Anisotropic four-photon Rabi model with a Kerr term: lowest level of a sector

A doublet (σz = ±1, σ₊ = σ₋† = |↑⟩⟨↓|) couples to an untruncated oscillator a. In units of a's quantum,
H = a†a + σz + 0.25a†²a² + 0.1(a⁴σ₊ + a†⁴σ₋) + 0.01(a†⁴σ₊ + a⁴σ₋).
Enclose the lowest energy E among the states that H connects to |1,↓⟩ (one quantum).

Bounds are rounded outwards (lower ones down, upper ones up). Gaps, misses and percentage errors come from the printed numbers.

a⁴σ₊ annihilates |1,↓⟩, and a†⁴σ₊ and a†⁴σ₋ alternately generate |1,↓⟩, |5,↑⟩, |9,↓⟩, |13,↑⟩, |17,↓⟩, …. In this chain d(n) = ⟨n|H|n⟩ and β(n) = ⟨n−1|H|n⟩², counting sites from 0.
|8j+1,↓⟩: d(2j) = (8j+1) − 1 + 0.25(8j+1)(8j) = 16j² + 10j, β(2j) = 0.01(8j+1)(8j)(8j−1)(8j−2).
|8j+5,↑⟩: d(2j+1) = (8j+5) + 1 + 0.25(8j+5)(8j+4) = 16j² + 26j + 11, β(2j+1) = 0.0001(8j+5)(8j+4)(8j+3)(8j+2).
Thus d = 0, 11, 26, 53, 84, 127, 174, 233, … and β = 0, 0.012, 30.24, 1.716, 571.2, 14.364, 3036, 57.0024, ….

For any weight q > 0, a link can lower the energy by at most qψ(n)² + (β/q)ψ(n−1)², by a completed square. So H ≥ diag R, with R(n) = d(n) − q(n) − β(n+1)/q(n+1) and q(0) = 0. The weights q(2j) = 0.2(8j+1)(8j) and q(2j+1) = 0.2(8j+5)(8j+4) give
R(2j) = 16j² + 10j − 0.2(8j+1)(8j) − 0.0005(8j+3)(8j+2) = 3.168j² + 8.38j − 0.003,
R(2j+1) = 16j² + 26j + 11 − 0.2(8j+5)(8j+4) − 0.05(8j+7)(8j+6) = 6.4j + 4.9.
So R = −0.003, 4.9, 11.545, 11.3, 29.429, … and E ≥ R(0) = −0.003.

Now keep sites 0 to 3 exact. Beyond site 3, R(n) ≥ R(5) = 17.7 ≥ x = −0.0014, so there the pivots of H − x, eliminated inwards by p(n) = d(n) − x − β(n+1)/p(n+1), are at least q(n). From q(4) = 54.4, rounding down:
p(3): 53.0014 − 571.2/54.4 → 42.5014
p(2): 26.0014 − 1.716/42.5014 → 25.961
p(1): 11.0014 − 30.24/25.961 → 9.8365
p(0): 0.0014 − 0.012/9.8365 → 0.0001
All are positive, so E ≥ −0.0014. The state ψ = (500, −6, 1) has Σψ² = 250037 and Σdψ² = 396 + 26 = 422, and the links subtract 2(3000√0.012 + 6√30.24) ≥ 723, so ⟨H⟩ ≤ (422 − 723)/250037 ≤ −0.0012.

The coupling lowers the level by S = d(0) − E ≈ 0.00122. Each row is a separate certificate, whose pivots keep more digits than the worked ones.
last site kept | lower (pivots) | upper (chain cut there) | gap/S | time
1 | −0.00135 | −0.00109 | 0.21 | 4 ms
2 | −0.00122005 | −0.00121973 | 2.6e-4 | 6 ms
3 | −0.001219960 | −0.001219915 | 3.7e-5 | 5 ms

The bound −0.003 misses by 146% of S, of which 38% is ⟨R⟩ − R(0) and 62% the dropped squares. Uncertified, ⟨a†a⟩ ≈ 1.00 and ⟨σz⟩ ≈ −1.000.

Second-order perturbation theory about site 0 gives 0 − 0.012/11 ≈ −0.001091, which is too high by 11% of S. Fourth order adds (0.012/11²)(0.012/11 − 30.24/26) ≈ −0.000115, and the sum, −0.001206, is too high by 1.1% of S. Without the odd links (rotating-wave approximation) the lowest level is the unpaired |1,↓⟩, at 0, which is too high by 100% of S.

With the couplings scaled by λ, new round weights, and the miss and S taken from each row's upper bound:
λ | bound from the least R | E | its miss/S
0.25 | −0.0003000 | [−0.0000687, −0.0000686] | 337%
0.5 | −0.000750 | [−0.000281, −0.000280] | 168%
1.5 | −0.01080 | [−0.00323, −0.00322] | 235%
2 | −0.04800 | [−0.00761, −0.00760] | 532%